Lowest level of a polyomino of 15 squares with free, repulsive and attractive walls

· A · B ·
· C D E F
G H I J ·
K L M N ·
· · O · ·

In the union of these 15 unit squares, a particle has the energy ∫|∇ψ|² + ∮αψ², so that ∂ψ/∂n + αψ = 0 on the boundary. Here α = −1 along the left of GK; α = 5 along the bottom of KL, the right of A and the top of A; and α = 0 (free, or Neumann) on every other wall. Bound the lowest eigenvalue λ, in the continuum, and decide its sign. How does λ respond to a change of one wall?

Bounds are rounded outwards (lower ones down, upper ones up). Gaps come from the printed numbers.

A constant ψ gives λ ≤ (5×4 − 1×2)/15 = 6/5. Along a straight run of squares, the energy per unit probability is at least the lowest level of an interval with the same length and end coefficients.

direction | runs | length | α at the ends | level ≥
along x | A | 1 | 0, 5 | 1.726
along x | B, O | 1 | 0, 0 | 0
along x | CDEF | 4 | 0, 0 | 0
along x | GHIJ, KLMN | 4 | −1, 0 | −1.002
along y | ACHL | 4 | 5, 5 | 0.510
along y | BEJN, DIMO | 4 | 0, 0 | 0
along y | F | 1 | 0, 0 | 0
along y | GK | 2 | 0, 5 | 0.510

No square's two runs are cheaper than I's, so slicing gives λ ≥ −1.002.

From above, try a piecewise bilinear ψ with these corner values:

 ·  0  0  1  1  ·
 ·  1  1  1  1  1
19  5  2  1  1  1
14  5  2  1  1  ·
 3  1  1  1  1  ·
 ·  ·  1  1  ·  ·

Summed over A to O, ∫|∇ψ|² = (6 + 0 + 60 + 4 + 0 + 0 + 856 + 54 + 6 + 0 + 568 + 60 + 4 + 0 + 0)/6 = 809/3 and ∫ψ² = (12 + 36 + 210 + 58 + 36 + 36 + 4582 + 468 + 84 + 36 + 1462 + 210 + 58 + 36 + 36)/36 = 1840/9. The integral of ψ² is 1070/3 where α = −1 and 17/3 where α = 5. So λ ≤ −33/115 ≤ −0.2869.

Hersch's method gives each shared edge its own number p, and adds p∫ψ² over that edge to the energy on one side and −p∫ψ² on the other, which changes nothing in total. Each square then separates into intervals with these Robin coefficients at their ends (α at walls), and λ is at least the lowest square's level. The table gives each interval's two coefficients and its ground state, with rounded constants and coordinates measured within the square, and adds up the exact levels, each rounded down.

square | x ends: ground state | y ends: ground state | level ≥
A | (0, 5): cos(1.31x) | (−1.55, 5): sinh(1.46(1−y) + 0.30) | 1.726 − 2.136 = −0.410
B | (0, 0): 1 | (−0.37, 0): cosh(0.648(1−y)) | −0.421
C | (0, 0.52): cos(0.664x) | (−1, 1.55): sinh(0.923(1−y) + 0.69) | 0.441 − 0.853 = −0.412
D | (−0.52, 0.65): sinh(0.447(1−x) + 0.84) | (−0.21, 0): cosh(0.475(1−y)) | −0.200 − 0.226 = −0.426
E | (−0.65, 0.37): cosh(0.756(1−x) + 0.54) | (−0.16, 0.37): cos(0.375y + 0.40) | −0.572 + 0.140 = −0.432
F | (−0.37, 0): cosh(0.648(1−x)) | (0, 0): 1 | −0.421
G | (−1, 1.28): sinh(0.959(1−x) + 0.97) | (0.59, 0): cos(0.700(1−y)) | −0.920 + 0.490 = −0.430
H | (−1.28, 0.83): cosh(1.32(1−x) + 0.74) | (0.53, 1): cos(1.15y − 0.43) | −1.749 + 1.319 = −0.430
I | (−0.83, 0.51): cosh(0.909(1−x) + 0.63) | (0.2, 0.21): cos(0.630y − 0.31) | −0.828 + 0.396 = −0.432
J | (−0.51, 0): cosh(0.781(1−x)) | (0.03, 0.16): cos(0.428y − 0.070) | −0.610 + 0.183 = −0.427
K | (−1, 1): exp(−x) | (5, −0.59): sin(0.760y + 0.15) | −1.000 + 0.577 = −0.423
L | (−1, 0.61): cosh(1.07(1−x) + 0.65) | (5, −0.53): sin(0.842y + 0.17) | −1.138 + 0.709 = −0.429
M | (−0.61, 0.35): cosh(0.719(1−x) + 0.53) | (0.37, −0.2): cos(0.301y − 0.89) | −0.517 + 0.090 = −0.427
N | (−0.35, 0): cosh(0.628(1−x)) | (0, −0.03): cosh(0.174y) | −0.395 − 0.031 = −0.426
O | (0, 0): 1 | (0, −0.37): cosh(0.648y) | −0.421

Hence λ ≥ −0.432, set by E and I. Subdividing tightens this. Each row below uses the optimal p on its grid for the lower bound, and Rayleigh–Ritz with piecewise biquadratic functions for the upper one. The best trial state's kinetic energy is 1.52. Graded parts grow as 1:3:5:… from both ends.

parts per side | numbers p | functions | lower | upper | gap/kinetic energy | time
1 | 19 | 83 | −0.428 | −0.401 | 1.8% | 6 ms
2 equal | 98 | 285 | −0.418 | −0.406 | 0.79% | 10 ms
4 graded | 436 | 1049 | −0.4120 | −0.4088 | 0.21% | 30 ms
8 graded | 1832 | 4017 | −0.41002 | −0.40920 | 0.054% | 0.1 s
16 graded | 7504 | 15713 | −0.40948 | −0.40926 | 0.014% | 0.6 s

The attraction pulls λ below zero, which the bilinear trial state is the first to prove.

With a single wall changed, the same two methods give these enclosures of λ, for seven of the 18 walls.

wall | α | lower | upper
left of GK | −1 → 0 | 0.1508 | 0.1514
bottom of KL | 5 → 0 | −0.9412 | −0.9409
top of A | 5 → 0 | −0.4109 | −0.4104
right of A | 5 → 0 | −0.4140 | −0.4135
top of B | 0 → ∞ | −0.4088 | −0.4083
right of O | 0 → ∞ | −0.4064 | −0.4058
bottom of N | 0 → ∞ | −0.4059 | −0.4053